A Delsarte–Yudin test of the tensor product of simplices with 3, 5 and 5 vertices as a ground state of 1/r⁶ on S³¹

N = 75 classical particles lie on the unit sphere in ℝ³², and r is the chord between two. The energy E sums 1/r⁶ over all 2775 pairs, and E₀ is its minimum. The candidate is the tensor products of unit vectors to the vertices of regular simplices of 3, 5 and 5 points.

Bounds are rounded outwards (lower ones down, upper ones up). Unlike other decimals, differences from a bound (also as percentages) use its printed value, and shares of the slack are rounded so that they add up.

Inner products multiply. Changing a factor contributes −1/2, −1/4 and −1/4 respectively, in 2, 4 and 4 ways.

With t = x·y = 1 − r²/2, a pair has f(t) = 1/(2 − 2t)³. The zonal polynomials of S³¹ are P₁ = t, P₂ = (32t² − 1)/31, P₃ = (34t³ − 3t)/31, P₄ = (408t⁴ − 68t² + 1)/341, … Decimals are calculated from unrounded values, and then rounded.
t | partners n | f | P₂ | P₃ | P₄
−1/2 | 2 | 1/27 | 7/31 | −11/124 | 19/682
−1/4 | 8 | 8/125 | 1/31 | 7/992 | −53/10912
−1/32 | 32 | 4096/35937 | −1/32 | 49/16384 | 359/131072
1/16 | 16 | 512/3375 | −7/248 | −367/63488 | 6067/2793472
1/8 | 16 | 64/343 | −1/62 | −79/7936 | 19/174592
So E/N = ½ Σ n f = 4.82301. The candidate's structure factors S_k = 1 + Σ n P_k are S₁ = 0, S₂ = 0, S₃ = 11475/15872, S₄ = 1.1410, so it's a 2-design. Any configuration's S_k are sums of squares, and for h = Σ c_k P_k,
2E/N = 75c₀ − h(1) + Σ n (f − h) + Σ_(k≥1) c_k S_k.
A bound needs h ≤ f and c₁, c₂, … ≥ 0.

In an ideal 3-design, the 74 partners would have Σt = −1, Σt² = 43/32, Σt³ = −1. Gauss quadrature puts them at the roots of 1344t² + 992t − 11, that is at −0.749, 0.0109, with weights 2.38, 71.62. Let h touch f nearby. The divided differences of f at −2/3, −2/3, 0, 0 are
order 0: 27/1000, 27/1000, 1/8, 1/8
order 1: 243/5000, 147/1000, 3/8
order 2: 369/2500, 171/500
order 3: 729/2500
Newton's products expand as
t + 2/3 = 2/3 + P₁
(t + 2/3)² = 137/288 + (4/3) P₁ + (31/32) P₂
(t + 2/3)²t = 1/24 + (163/306) P₁ + (31/24) P₂ + (31/34) P₃
So h = 11341/80000 + (17031/42500) P₁ + (41571/80000) P₂ + (22599/85000) P₃. The slack f − h = (9/5000)(t + 2/3)²t²(267 − 404t + 162t²)/(1 − t)³ is nonnegative on [−1, 1). Hence E₀/N ≥ (75c₀ − h(1))/2 = (75 × 11341/80000 − 166/125)/2, and
4.652 ≤ E₀/N ≤ 4.824.

These bounds differ by 0.172, which is 18% of the 0.933 saved over random positions. Of the slack, 1.1% comes from t = −1/2, 8.9% from t = −1/4, 1.7% from t = −1/32, 5.1% from t = 1/16, 27.0% from t = 1/8 and 56.2% from S₃. The candidate is not a ground state: numerical descent reaches a verified E/N ≤ 4.702, which is below the candidate's E/N by 0.121, or 70% of the gap. So 4.652 ≤ E₀/N ≤ 4.702.

Lower degrees give 4.44 (degree 1, contacts at −0.014) and 4.61 (degree 2, contacts at −1, 0.005).